An exciton moving across a magnetic field

An electron and a hole with mass ratio m_h/m_e = 1 have pseudomomentum K = 0.8 across a field B = 0.2, which puts their guiding centres K/B = 4 apart. In units with reduced mass and Coulomb coupling 1, their relative motion has H = ½p² + 0.005(x − 4)² + 0.005y² − 1/r. Enclose E, the second level with even parity under y → −y and odd parity under z → −z, in the 3D continuum.

Bounds, including intermediate ones, are rounded outwards (lower ones down, upper ones up). Gaps and percentages come from the printed numbers.

Expanded, H = H₀ − 1/r with H₀ = ½p² + 0.005ρ² − 0.04x + 0.08, where ρ² = x² + y². Its normal modes have Ω = 0.1 along x; Ω = 0.1 along y, and motion along z is free. So its spectrum in the sector starts at E₀ = 0.1.

Dropping the harmonic terms leaves the Coulomb level n = 3, so E ≥ −1/18. Giving 0.37p² to the attraction puts its level n = 3 at −(1/18)/0.74. Then H₀ − 0.37p² starts at 0.1·√0.26 ≥ 0.05099. Together, E ≥ −0.02409.

To prove E ≥ ε, show that H − ε has at most one negative eigenvalue. For a share t of the kinetic energy, write H − ε = [t(p² + λ²)/2 − 1/r] + W. The bracket is diagonal in the Sturmians, which are Coulomb functions with the common exponent λ and ⟨1/r⟩ = 1. Its entries are tλn − 1, with n = radial nodes + ℓ + 1, so only the first few are negative. If W ≥ 0, then W ≥ WP(PWP)⁻¹PW for any projector P (Aronszajn), and with P on a few Sturmians that leaves a finite matrix.

Now P takes all Sturmians with n ≤ N. The upper bound is Rayleigh–Ritz's in the same shells, with its own λ, and both are checked in interval arithmetic.
N | functions | λ | t | lower | upper | gap/binding | seconds, given λ
3 | 3 | 0.55 | 0.53 | −0.012 | 0.110 | 1.8 | 0.01
4 | 7 | 0.55 | 0.43 | 0.010 | 0.078 | 1.0 | 0.02
6 | 22 | 0.55 | 0.37 | 0.0234 | 0.048 | 0.37 | 0.02
8 | 50 | 0.55 | 0.344 | 0.0288 | 0.0379 | 0.14 | 0.04
11 | 125 | 0.55 | 0.33 | 0.0313 | 0.03380 | 0.037 | 0.06
15 | 308 | 0.8 | 0.18 | 0.03262 | 0.03297 | 0.0052 | 0.3
18 | 525 | 0.8 | 0.18 | 0.032813 | 0.032882 | 0.0010 | 0.9
The binding energy obeys 0.067118 ≤ E₀ − E ≤ 0.067187, and relative gaps use its lower end. The earlier lower bounds fall short of the best upper one by 132% (free atom) and 85% (shared kinetic energy).

Keeping only the lowest angular momenta, at N = 15 and the same λ, with t searched afresh:
max ℓ | its weight in ψ at N = 18 (uncertified) | lower | upper
1 | 0.4438 | −0.028 | 0.18
2 | 0.1639 | −0.020 | 0.085
3 | 0.1438 | 0.002 | 0.064
4 | 0.1325 | 0.017 | 0.051
5 | 0.0427 | 0.0250 | 0.044

The best Ritz function's moments (uncertified) are ⟨1/r⟩ ≈ 0.137, ⟨x²⟩ ≈ 18.5, ⟨y²⟩ ≈ 4.48, ⟨z²⟩ ≈ 109 and ⟨x⟩ ≈ 3.47.

Other levels, bounded the same way:
sector | level | lower | upper | level − E ≥ | ≤
even in y, even in z | 1 | −0.413501 | −0.413468 | −0.446383 | −0.446281
odd in y, even in z | 1 | −0.000314 | −0.000313 | −0.033196 | −0.033126
odd in y, odd in z | 1 | 0.091563 | 0.091571 | 0.058681 | 0.058758
even in y, odd in z | 1 | −0.041670 | −0.041669 | −0.074552 | −0.074482

Varying K/B, which leaves E₀ the same:
K/B | binding at least | at most
0.4 | 0.07484 | 0.07500
2.4 | 0.07289 | 0.07306
4 | 0.067118 | 0.067187
5.2 | 0.05929 | 0.06012